Conserved strings in a cluster–Ising model on a triangle with a tail

Each site has a spin ½ with Pauli matrices X, Y, Z, and a string is a product of these. Find the lowest eigenvalue E₀, and the next, of
  (a) H = −4X₁Z₂Z₃ − 4Z₁X₂Z₃ − 4Z₁Z₂X₃Z₄ − 4Z₃X₄ + Y₁Y₂ + Y₁Y₃ + Y₂Y₃ + Y₃Y₄
  (b) H = −X₁Z₂Z₃ − Z₁X₂Z₃ − Z₁Z₂X₃Z₄ − Z₃X₄ + Y₁Y₂ + 3Y₁Y₃ + 3Y₂Y₃ + 4Y₃Y₄
  (c) H = −X₁Z₂Z₃ − Z₁X₂Z₃ − Z₁Z₂X₃Z₄ − Z₃X₄ + Y₁Y₂ + Y₁Y₃ + Y₂Y₃ + Y₃Y₄
  (d) H = −3X₁Z₂Z₃ − 3Z₁X₂Z₃ − Z₁Z₂X₃Z₄ − 3Z₃X₄ − Y₁Y₂ − Y₁Y₃ − Y₂Y₃ − 3Y₃Y₄

Lower bounds are rounded down. Percentages come from the rounded numbers as printed.

(a) A sum Σ aP of mutually anticommuting strings squares to Σ a², so it is at least −√(Σ a²). Splitting the terms into such groups,
  −4X₁Z₂Z₃ + Y₃Y₄ ≥ −√(16 + 1) = −√17
  Y₂Y₃ − 4Z₃X₄ ≥ −√(1 + 16) = −√17
  Y₁Y₂ − 4Z₁X₂Z₃ + Y₁Y₃ − 4Z₁Z₂X₃Z₄ ≥ −10 (term by term)
and E₀ ≥ −10 − 2√17 ≥ −18.2463.

The independent strings q₁ = Y₁Y₂ and q₂ = Z₁Z₂X₃Z₄ commute with each other and with every term, so each can be set to ±1. Since Z₁X₂Z₃ = q₁·X₁Z₂Z₃, Y₂Y₃ = q₁·Y₁Y₃, Z₁Z₂X₃Z₄ = q₂, Y₁Y₂ = q₁,
  H = −4q₂ + q₁ + (−4 − 4q₁)X₁Z₂Z₃ + Y₃Y₄ − 4Z₃X₄ + (1 + q₁)Y₁Y₃.
Here X₁Z₂Z₃ and Y₃Y₄ anticommute, and Z₃X₄ and Y₁Y₃ anticommute, while the two groups commute. In a sector both groups and their product are traceless, so each gives a square root with either sign.

Each row is a sector. Its lowest level is the constant, if any, minus the length of each vector of coefficients.
q₁ q₂ | constant | coefficients of X₁Z₂Z₃, Y₃Y₄ | coefficients of Z₃X₄, Y₁Y₃ | lowest level
+ + | −3 | (−8, 1) | (−4, 2) | −3 − 2√5 − √65 ≈ −15.534
+ − | 5 | (−8, 1) | (−4, 2) | 5 − 2√5 − √65 ≈ −7.534
− + | −5 | (0, 1) | (−4, 0) | −10
− − | 3 | (0, 1) | (−4, 0) | −2

Each choice of the q's and of the roots' signs holds one state. So E₀ = −3 − 2√5 − √65 ≈ −15.5344, with one state. The next level is −10, and the gap is −7 + 2√5 + √65 ≈ 5.5344. The first bound was 17% too low.

(b) Grouping the terms,
  −X₁Z₂Z₃ + 4Y₃Y₄ ≥ −√(1 + 16) = −√17
  3Y₂Y₃ − Z₃X₄ ≥ −√(9 + 1) = −√10
  Y₁Y₂ − Z₁X₂Z₃ + 3Y₁Y₃ − Z₁Z₂X₃Z₄ ≥ −6 (term by term)
and E₀ ≥ −6 − √10 − √17 ≥ −13.2854.

As before,
  H = −q₂ + q₁ + (−1 − q₁)X₁Z₂Z₃ + 4Y₃Y₄ − Z₃X₄ + (3 + 3q₁)Y₁Y₃.

q₁ q₂ | constant | coefficients of X₁Z₂Z₃, Y₃Y₄ | coefficients of Z₃X₄, Y₁Y₃ | lowest level
+ + | 0 | (−2, 4) | (−1, 6) | −2√5 − √37 ≈ −10.555
+ − | 2 | (−2, 4) | (−1, 6) | 2 − 2√5 − √37 ≈ −8.555
− + | −2 | (0, 4) | (−1, 0) | −7
− − | 0 | (0, 4) | (−1, 0) | −5

Each choice of the q's and of the roots' signs holds one state. So E₀ = −2√5 − √37 ≈ −10.5549, with one state. The next level is 2 − 2√5 − √37, and the gap is 2. The first bound was 26% too low.

(c) Grouping the terms,
  −X₁Z₂Z₃ + Y₃Y₄ ≥ −√(1 + 1) = −√2
  Y₂Y₃ − Z₃X₄ ≥ −√(1 + 1) = −√2
  Y₁Y₂ − Z₁X₂Z₃ + Y₁Y₃ − Z₁Z₂X₃Z₄ ≥ −4 (term by term)
and E₀ ≥ −4 − 2√2 ≥ −6.8285.

As before,
  H = −q₂ + q₁ + (−1 − q₁)X₁Z₂Z₃ + Y₃Y₄ − Z₃X₄ + (1 + q₁)Y₁Y₃.

q₁ q₂ | constant | coefficients of X₁Z₂Z₃, Y₃Y₄ | coefficients of Z₃X₄, Y₁Y₃ | lowest level
+ + | 0 | (−2, 1) | (−1, 2) | −2√5 ≈ −4.472
+ − | 2 | (−2, 1) | (−1, 2) | 2 − 2√5 ≈ −2.472
− + | −2 | (0, 1) | (−1, 0) | −4
− − | 0 | (0, 1) | (−1, 0) | −2

Each choice of the q's and of the roots' signs holds one state. So E₀ = −2√5 ≈ −4.4721, with one state. The next level is −4, and the gap is −4 + 2√5 ≈ 0.4721. The first bound was 53% too low.

(d) Grouping the terms,
  −3X₁Z₂Z₃ − 3Y₃Y₄ ≥ −√(9 + 9) = −3√2
  −Y₂Y₃ − 3Z₃X₄ ≥ −√(1 + 9) = −√10
  −Y₁Y₂ − 3Z₁X₂Z₃ − Y₁Y₃ − Z₁Z₂X₃Z₄ ≥ −6 (term by term)
and E₀ ≥ −6 − 3√2 − √10 ≥ −13.4050.

As before,
  H = −q₂ − q₁ + (−3 − 3q₁)X₁Z₂Z₃ − 3Y₃Y₄ − 3Z₃X₄ + (−1 − q₁)Y₁Y₃.

q₁ q₂ | constant | coefficients of X₁Z₂Z₃, Y₃Y₄ | coefficients of Z₃X₄, Y₁Y₃ | lowest level
+ + | −2 | (−6, −3) | (−3, −2) | −2 − 3√5 − √13 ≈ −12.314
+ − | 0 | (−6, −3) | (−3, −2) | −3√5 − √13 ≈ −10.314
− + | 0 | (0, −3) | (−3, 0) | −6
− − | 2 | (0, −3) | (−3, 0) | −4

Each choice of the q's and of the roots' signs holds one state. So E₀ = −2 − 3√5 − √13 ≈ −12.3138, with one state. The next level is −3√5 − √13, and the gap is 2. The first bound was 8.9% too low.